An electron and a repulsive charge in a spherical cavity: local-energy bounds

In effective atomic units, H = −½∇² + 1/r acts in the 3D continuum region r < 2, with ψ = 0 at r = 2. Bound E, the second level with ℓ = 2, from both sides. Levels are counted within that sector.

Bounds, including intermediate ones, are rounded outwards (lower ones down, upper ones up). Gaps and shortfalls come from the printed numbers.

Since 1/r ≥ 0.5, and the second level without it is at least 10.33, E ≥ 10.83.

Put r = 2x and write the radial function as r² f(x). On 0 < x < 1,
  Hf = [−x f″ − 6f′ + 4f]/(8x).
The boundary condition is f(1) = 0. Any such f with one simple node and a bounded local energy e = Hf/f is the second eigenfunction of H − e, with eigenvalue 0, so E lies between the extremes of e. The node is put at x = 2/3. For e to stay finite, f needs f′(0) = (2/3)f(0) (the cusp), f″(1) = −6f′(1) and f″(2/3) = −9f′(2/3).

The simplest choice is f = 408 + 272x − 4824x² + 8137x³ − 5019x⁴ + 1026x⁵ = (1 − x)(2 − 3x)(204 + 646x − 1103x² + 342x³). Then e = (4289 − 2689x + 171x²)/(204 + 646x − 1103x² + 342x³), which is least near x = 0.54 and greatest at x = 0, so 10.1 ≤ E ≤ 4289/204.

Degree 6 allows:
  f = (1 − x)(2 − 3x)(24 + 76x + 22x² − 238x³ + 129x⁴) = 48 + 32x − 264x² − 358x³ + 1514x⁴ − 1359x⁵ + 387x⁶,
  f′ = 32 − 528x − 1074x² + 6056x³ − 6795x⁴ + 2322x⁵,
  f″ = −528 − 2148x + 18168x² − 27180x³ + 11610x⁴,
  8x·Hf = 3824x + 7536x² − 55936x³ + 74006x⁴ − 30978x⁵ + 1548x⁶,
  e = (956 + 4274x − 4733x² + 258x³)/(96 + 304x + 88x² − 952x³ + 516x⁴).
Expand both polynomials in x^j(1 − x)^(4 − j):
j | numerator | denominator | ratio
0 | 956 | 96 | 9.96
1 | 8098 | 688 | 11.77
2 | 13825 | 1576 | 8.77
3 | 7438 | 520 | 14.30
4 | 755 | 52 | 14.52
The denominators are positive, so f has no other zero and e is a weighted mean of the ratios. Rows 2 and 4 prove 8.77 ≤ E ≤ 14.52. Subdivision sharpens that to 9.95 ≤ E ≤ 14.52, with e least at x = 0.

The next level in the sector is Δ ≈ 8.78 higher. Polynomials that share a numerical solution's node, near x = 0.6416, are fitted to flatten e about its energy. Checked exactly, they give:
degree | lower | upper | gap/Δ | seconds
7 | 10.7 | 12.1 | 0.16 | 0.01
9 | 11.317 | 11.391 | 0.0084 | 0.02
11 | 11.3502 | 11.3530 | 3.2e-4 | 0.02
13 | 11.351512 | 11.351589 | 8.8e-6 | 0.04
16 | 11.35155029 | 11.35155051 | 2.5e-8 | 0.07

At E ≈ 11.352 the eigenfunction's series begins 1 + 0.667x − 6.30x² − 3.57x³ + 15.5x⁴ + 7.73x⁵, and f/48 begins 1 + 0.667x − 5.5x² − 7.46x³ + 31.5x⁴ − 28.3x⁵. The printed f of degree 6 has ⟨r⟩ ≈ 1.146, against 1.155 for the eigenfunction (both uncertified). Its bounds are 0.52 Δ apart, while its mean energy is only 0.0025 Δ below E (from unrounded values). With the node held at 2/3, the fit of degree 16 gives only 10.2 ≤ E ≤ 13.3, a gap of 0.35 Δ. The comparison bound falls short of the best upper bound by 0.059 Δ (potential's minimum).

Local-energy bounds on the lowest level at four values of ℓ:
ℓ | lower | upper
0 | 2.3636 | 2.3637
1 | 3.4304 | 3.4305
2 | 4.9617 | 4.9618
3 | 6.8583 | 6.8584
So E lies above the lowest levels of ℓ = 0, 1, 2 and 3.